Two-sided Dirac bounds for a quark with scalar confinement

In the continuum in three dimensions (ħ = c = 1, unit mass), the radial Dirac equations are G′ + κG/r = (1 + S + E − V)F and F′ − κF/r = (1 + S − E + V)G, with V = −0.3/r and S = 0.05r^(3/2). The less singular solution is taken at r = 0. Bound the lowest level above −1 for κ = −1, κ = −2 and κ = 1. Errors are relative to E.

Bounds are rounded outwards (lower ones down, upper ones up). Errors come from the printed numbers.

Eliminating F shows that Q = ∫[(G′ + κG/r)²/(1 + S + E − V) + (1 + S − E + V)G²] dr vanishes on an eigenfunction. Its denominator is positive for E > −1, as V ≤ S. Completing the square with any guess y(r) for −F/G gives Q ≥ ∫(1 + y²)(L − E)G² dr, where L = V + ((1 + S)(1 − y²) + y′ − 2κy/r)/(1 + y²). So E ≥ inf L. Since Q falls as E rises, any G with Q < 0 at a trial energy puts a level below it (Talman's minimax). Averages are taken in G². From a simple start, and with coefficients from convex optimization, each step adds the term that does best and can be rounded and proved in interval arithmetic, with near ties going to the shorter formula. A few of the others, picked by rank, are compared with it, using unrounded and uncertified optima. The tables give L at a few radii, the lower bound's error, and the time to round and prove it. Errors are measured from the middle of a validated node count's interval.

Take κ = −1.
1. With y = 0.27, L = V + (0.9271(1 + S) + 0.54/r)/1.0729 ≥ 1.078, tightest at r ≈ 1.6.
2. Adding r/√(25 + r²) removes 90% of the error. That gain would be 95% as large with e^(−0.2r) and 27% with 1/(0.5 + r). With y = 0.154 + 0.36r/√(25 + r²), y′ + 2y/r = 0.308/r + 0.36(75 + 2r²)/(25 + r²)^(3/2) and L ≥ 1.1358, tightest at r ≈ 2.0.
3. Adding r/(25 + r²) removes 93% of the error. That gain would be 82% as large with r e^(−0.2r) and 50% with e^(−2r). With y = 0.15354 + 0.61r/√(25 + r²) − 1.287r/(25 + r²), y′ + 2y/r = 0.30708/r + 0.61(75 + 2r²)/(25 + r²)^(3/2) − 1.287(75 + r²)/(25 + r²)² and L ≥ 1.14163, tightest at r ≈ 1.5 and 3.1.
4. Adding r e^(−2r) removes 61% of the error. That gain would be 80% as large with r/(0.25 + r²) and 36% with 1/(1 + r). With y = 0.155 + 0.617r/√(25 + r²) − 1.345r/(25 + r²) − 0.0087r e^(−2r), y′ + 2y/r = 0.31/r + 0.617(75 + 2r²)/(25 + r²)^(3/2) − 1.345(75 + r²)/(25 + r²)² + 0.0087(2r − 3)e^(−2r) and L ≥ 1.14191, tightest at r ≈ 1.3 and 3.1.
A node count gives 1.142092 < E < 1.142093.
step | L(0.3) | L(1) | L(1.8) | L(2.9) | L(4) | error | time
1 | 1.549 | 1.111 | 1.081 | 1.148 | 1.261 | 5.6% | 20 ms
2 | 1.1528 | 1.1414 | 1.1361 | 1.1418 | 1.1691 | 0.55% | 0.1 s
3 | 1.14692 | 1.14201 | 1.14171 | 1.14165 | 1.14273 | 0.040% | 0.2 s
4 | 1.14286 | 1.14194 | 1.14196 | 1.14193 | 1.14282 | 0.016% | 0.4 s
G = r e^(−0.76r) has ⟨V + S⟩ ≈ −0.07283 and ⟨0.76²/(2.156 + S − V)⟩ ≈ 0.22836, whose sum is below 0.156, so E ≤ 1.156 (1.2%). G = r e^(−1.08√(r² + 4)) has ⟨V + S⟩ ≈ −0.061960 and ⟨(1.08r/√(4 + r²))²/(2.1451 + S − V)⟩ ≈ 0.207034, whose sum is below 0.1451, so E ≤ 1.1451 (0.26%). The Schrödinger equation gives about 1.1899, rest mass included, which these bounds exclude even without the node count.

Take κ = −2.
1. With y = 0.3, L = V + (0.91(1 + S) + 1.2/r)/1.09 ≥ 1.316, tightest at r ≈ 2.8.
2. Adding r/√(100 + r²) removes 97% of the error. That gain would be 99% as large with r/(100 + r²). With y = 0.09 + 0.711r/√(100 + r²), y′ + 4y/r = 0.36/r + 2.844(125 + r²)/(100 + r²)^(3/2) and L ≥ 1.3766, tightest at r ≈ 2.2 and 6.1.
3. Adding r/(10 + r) removes 89% of the error. That gain would be 99% as large with e^(−0.2r). With y = 0.07543 + 0.49r/√(100 + r²) + 0.33736r/(10 + r), y′ + 4y/r = 0.30172/r + 1.96(125 + r²)/(100 + r²)^(3/2) + 0.67472(25 + 2r)/(10 + r)² and L ≥ 1.37805, tightest at r ≈ 2.2 and 4.4.
A node count gives 1.378225 < E < 1.378226.
step | L(1) | L(1.9) | L(2.9) | L(4) | L(6) | error | time
1 | 1.678 | 1.366 | 1.317 | 1.369 | 1.582 | 4.5% | 20 ms
2 | 1.3922 | 1.3771 | 1.3774 | 1.3783 | 1.3767 | 0.12% | 0.1 s
3 | 1.38011 | 1.37812 | 1.37814 | 1.37810 | 1.37931 | 0.013% | 0.2 s
G = r² e^(−0.85r) has ⟨V + S⟩ ≈ 0.14309 and ⟨0.85²/(2.402 + S − V)⟩ ≈ 0.25863, whose sum is below 0.402, so E ≤ 1.402 (1.7%). G = r² e^(−1.85√(r² + 36)) has ⟨V + S⟩ ≈ 0.1410206 and ⟨(1.85r/√(36 + r²))²/(2.37867 + S − V)⟩ ≈ 0.2376418, whose sum is below 0.37867, so E ≤ 1.37867 (0.032%).

Take κ = 1.
1. With y = −0.3, L = V + (0.91(1 + S) + 0.6/r)/1.09 ≥ 1.07, tightest at r ≈ 1.7.
2. Adding 1/(1 + r) removes 95% of the error. That gain would be 98% as large with r/(0.5 + r). With y = 0.67 − 2.9/(1 + r), y′ − 2y/r = −1.34/r + 2.9(2 + 3r)/(r(1 + r)²) and L ≥ 1.367, tightest at r ≈ 1.3 and 3.4.
3. Adding r/(25 + r²) removes 36% of the error. That gain would be 72% as large with r e^(−0.2r). With y = 1 − 3.44/(1 + r) − 2.2r/(25 + r²), y′ − 2y/r = −2/r + 3.44(2 + 3r)/(r(1 + r)²) + 2.2(25 + 3r²)/(25 + r²)² and L ≥ 1.3721, tightest at r ≈ 3.2.
A node count gives 1.38111 < E < 1.38112.
step | L(0.6) | L(1.6) | L(2.7) | L(3.8) | L(5) | error | time
1 | 1.27 | 1.08 | 1.11 | 1.21 | 1.35 | 23% | 10 ms
2 | 1.508 | 1.372 | 1.372 | 1.370 | 1.400 | 1.0% | 0.1 s
3 | 1.4678 | 1.3790 | 1.3739 | 1.3739 | 1.3837 | 0.65% | 0.3 s
G = r² e^(−0.88r) has ⟨V + S⟩ ≈ 0.12487 and ⟨(3/r − 0.88)²/(2.398 + S − V)⟩ ≈ 0.27282, whose sum is below 0.398, so E ≤ 1.398 (1.2%). G = r² e^(−1.46√(r² + 16)) has ⟨V + S⟩ ≈ 0.128990 and ⟨(3/r − 1.46r/√(16 + r²))²/(2.3831 + S − V)⟩ ≈ 0.254097, whose sum is below 0.3831, so E ≤ 1.3831 (0.14%).

Without the node counts, the best bounds above put E(−2) − E(−1) between 0.2329 and 0.2368, and E(1) − E(−2) between −0.007 and 0.006, which leaves the sign of this spin–orbit splitting open.